A lower bound from overlapping impurity models for 1,3,5-triphenylbenzene in the Hubbard model

The molecule is C₂₄H₁₈, with the SMILES c1ccc(-c2cc(-c3ccccc3)cc(-c3ccccc3)c2)cc1. Its 24 carbons, numbered in that order, have one π orbital each, and the 27 bonds are 1–2–…–13, 14–15–…–21, 23–24, 1–24, 4–23, 5–22, 7–14, 8–13, 15–22 and 16–21. The Hamiltonian is H = −t Σ hᵢⱼ + U Σ nᵢ↑nᵢ↓, where hᵢⱼ = Σσ (c†ᵢσ cⱼσ + h.c.) hops along a bond. Here t = 1 and U = 1, so energies are in units of t.

We bound E₀, the lowest energy of this finite lattice model with 24 π electrons, by writing H as small impurity models plus free electrons.

Bounds are rounded outwards (lower ones down, upper ones up). Gaps and their percentages come from the printed numbers.

The Hückel levels are ±2.420, ±2.136 (twice), ±1.823, ±1.414 (twice), ±1 (three times), ±0.907 and ±0.662 (twice), so 24 free electrons close a shell below a gap of 1.324. The best determinant found gives −27.147 and a matrix-product state of bond dimension 320 gives E₀ ≤ −27.529. The difference, 0.382, serves as the correlation energy.

Let P be the spin-summed density matrix of free electrons at a temperature τ. For τ = 0.3, the best of seven tried for single atoms, the chemical potential is 0.00 and the occupations, each rounded from its full value, are over 1.99 (×4), 1.98 (×2), 1.93 (×3), 1.91, 1.80 (×2), 0.20 (×2), 0.09, 0.07 (×3), 0.02 (×2) and under 0.01 (×4). In P, atom i is tied to just one other orbital, its bath fᵢ ∝ Σ Pᵢⱼcⱼ over j ≠ i. Since n↑n↓ = 0.5(n − 1)² + 0.5(n − 1), we take from H, for each atom, the two-orbital piece 0.5(nᵢ − 1)² − vΣσ(c†ᵢσfᵢσ + h.c.), with fᵢ normalized. What remains has no interaction, and the lowest energies of all the parts add up to a lower bound, although the fᵢ overlap. A piece's lowest energy is 0.25 − √(0.0625 + 4v²). Below, fᵢ is row i of 100P, rounded and without its smallest entries, for the first of the equivalent atoms; v is tuned; and the slack is the piece's mean in the symmetry-averaged trial state less its bound.

atoms | fᵢ ∝ | v | energy ≥ | slack
1, 11, 19 | 63c₂ + 63c₂₄ − 25c₄ + 7c₆ + 7c₂₂ − 4c₁₄ | 0.36 | −0.5122 | 0.021
2, 10, 12, 18, 20, 24 | 66c₃ + 63c₁ − 27c₂₃ − 5c₅ | 0.59 | −0.9562 | 0.010
3, 9, 13, 17, 21, 23 | 66c₂ + 58c₄ − 27c₂₄ − 12c₆ − 12c₂₂ + 7c₁₄ | 0.43 | −0.6457 | 0.015
4, 8, 16 | 58c₃ + 58c₂₃ + 40c₅ − 25c₁ − 5c₇ − 5c₁₅ | 0.43 | −0.6457 | 0.020
5, 7, 15 | 59c₆ + 59c₂₂ + 40c₄ − 23c₁₄ − 5c₂ − 5c₈ − 5c₁₆ − 5c₂₄ | 0.46 | −0.7034 | 0.019
6, 14, 22 | 59c₅ + 59c₇ − 23c₁₅ − 12c₃ − 12c₉ − 12c₁₃ − 12c₂₃ + 7c₁ + 7c₁₁ + 7c₁₇ + 7c₂₁ − 4c₁₉ | 0.28 | −0.3633 | 0.029

The 24 pieces add up to at least −16.2852. H's one-body matrix less theirs has eigenvalues e = ±1.5742, ±1.1644 (twice), ±0.8514, ±0.5028 (twice), ±0.1408, ±0.0025 (three times) and ±0.0019 (twice), and the remainder is Σ e(n − 1) over those orbitals. With 24 electrons Σ e(n − 1) is at least −11.825, so E₀ ≥ −11.825 − 16.2852 = −28.1102. The 24 pieces' slacks add up to 0.417, which is 72% of the 0.5812 between this and the upper bound. The pieces take so much hopping that the gap at the Fermi level shrinks from 1.324 to almost nothing in the remainder.

With P unrounded, τ sets how far the baths reach. A piece can also be a bond with its baths (orthogonalized to it and each other), any one-body terms and tuned shares of U. Each bound is found and verified in about 0.5 s for atoms and 1.6 s for bonds, and gaps are shares of the correlation energy.

τ | neighbours' share of Σ Pᵢⱼ², i ≠ j | E₀ ≥ from 24 atoms | gap | E₀ ≥ from 27 bonds | gap
0.1 | 87% | −28.108 | 152% | −27.718 | 49%
0.2 | 88% | −28.076 | 143% | −27.715 | 49%
0.3 | 90% | −28.052 | 137% | −27.726 | 52%
0.5 | 95% | −28.207 | 177% | −27.764 | 62%
0.7 | 97% | −28.527 | 261% | −27.813 | 74%
1 | 99% | −28.879 | 353% | −27.915 | 101%
2 | 99.9% | −29.256 | 452% | −28.047 | 136%

At τ = 0.2, the 36 connected triples with their baths (up to six orbitals, 45 s) give E₀ ≥ −27.588, a gap of 15%. Without baths, the bounds and gaps are −33.148 (1471%) for atoms, −31.703 (1093%) for bonds, −29.623 (548%) for triples and −28.425 (235%) for connected sets of four. At best, −27.588 ≤ E₀ ≤ −27.529. At other U, the best of those temperatures give:

U | best determinant | E₀ ≤ | τ | E₀ ≥ from atoms | gap | τ | E₀ ≥ from bonds | gap
0.5 | −30.147 | −30.239 | 0.2 | −30.389 | 163% | 0.1 | −30.290 | 55%
2 | −21.147 | −22.704 | 0.5 | −24.279 | 101% | 0.7 | −23.266 | 36%
4 | −12.509 | −15.521 | 1 | −18.821 | 110% | 1 | −16.584 | 35%
8 | −6.613 | −8.693 | 2 | −12.176 | 167% | 2 | −9.728 | 50%